Making a bootstrap see the offset charge of a Cooper-pair box with Josephson energy −0.5 cos φ + 0.25 cos 2φ + cos 4φ

An island has H = 4(n − g)² + V in units of e²/2C, with V = −0.5 cos φ + 0.25 cos 2φ + cos 4φ and offset charge g = 0.5. The phase has period 2π, and n = −i d/dφ counts Cooper pairs, with no cut-off. Bound the ground energy E₀.

Bounds, including those on the charging energy, ε and the shift, are rounded outwards (lower ones down, upper ones up). Gaps and percentages come from the printed numbers.

The charging energy is 4n² − 4n + 1. With u = exp(iφ), n − g has the same commutators as n, so squares alone can't prove more than the ground energy at g = 0. But charges are integers, which makes P = n(n − 1) nonnegative.

Subtracting
  3.2n(n − 1)
leaves the charging energy 0.8n² − 0.8n + 1, which is at least 0.8 for all real n. Its offset can only raise the energy, so E₀ ≥ 0.8 + min ε, where ε is the local energy of any exp F under 0.8n² + V. Take
  F = 0.42 cos φ − 0.1 cos 2φ − 0.07 cos 4φ
  ∂F = −0.42 sin φ + 0.2 sin 2φ + 0.28 sin 4φ
  ε = −0.11792 − 0.0968 cos φ − 0.04424 cos 2φ + 0.02688 cos 3φ + 0.12 cos 4φ − 0.09408 cos 5φ + 0.0448 cos 6φ + 0.03136 cos 8φ
A sum of squares proves ε ≥ −0.27, so E₀ ≥ 0.53. On the charge states −1, 0, 1, 2,
  H = [9, −0.25, 0.125, 0; −0.25, 1, −0.25, 0.125; 0.125, −0.25, 1, −0.25; 0, 0.125, −0.25, 9],
and the vector (0.02, 1, 1, 0.02) gives E₀ ≤ 0.7484.

Level L imposes ⟨O†O⟩ ≥ 0 on products of up to L of V's exponentials, or up to L − 1 and one charge, and ⟨O†PO⟩ ≥ 0 on products of up to L − 1. The duals are checked exactly. The gap is the distance to the best upper bound, relative to the shift E₀(g) − E₀(0) ≈ 0.778.

L | free moments | lower bound without P | with P | gap | seconds
1 | 12 | −0.08 | 0.53 | 0.27 | 0.02
2 | 35 | −0.0394 | 0.7323 | 0.0087 | 0.08
3 | 59 | −0.0393761 | 0.7390320 | 6.4×10⁻⁶ | 0.3

A trial state with |n| ≤ 30 gives E₀ ≤ 0.7390370. At g = 0, the last bound without P and a similar trial state put E₀(0) in [−0.0393761, −0.0393760], so the shift lies in [0.7784080, 0.7784131].

kept at level 2 (selected cases) | lower bound | part of the full gain
no P | −0.0394 | 0%
only ⟨P⟩ ≥ 0 | 0.6461 | 88.8%
everything | 0.7323 | 100%

The last optimum without P has ⟨n⟩ = g and ⟨n(n − 1)⟩ = −0.24, which no integer charge allows.

As the offset varies:

g | E₀, from level 2 and a trial state
0.1 | [−0.000629, −0.000612]
0.2 | [0.114988, 0.115021]
0.3 | [0.304348, 0.304432]
0.4 | [0.55282, 0.55335]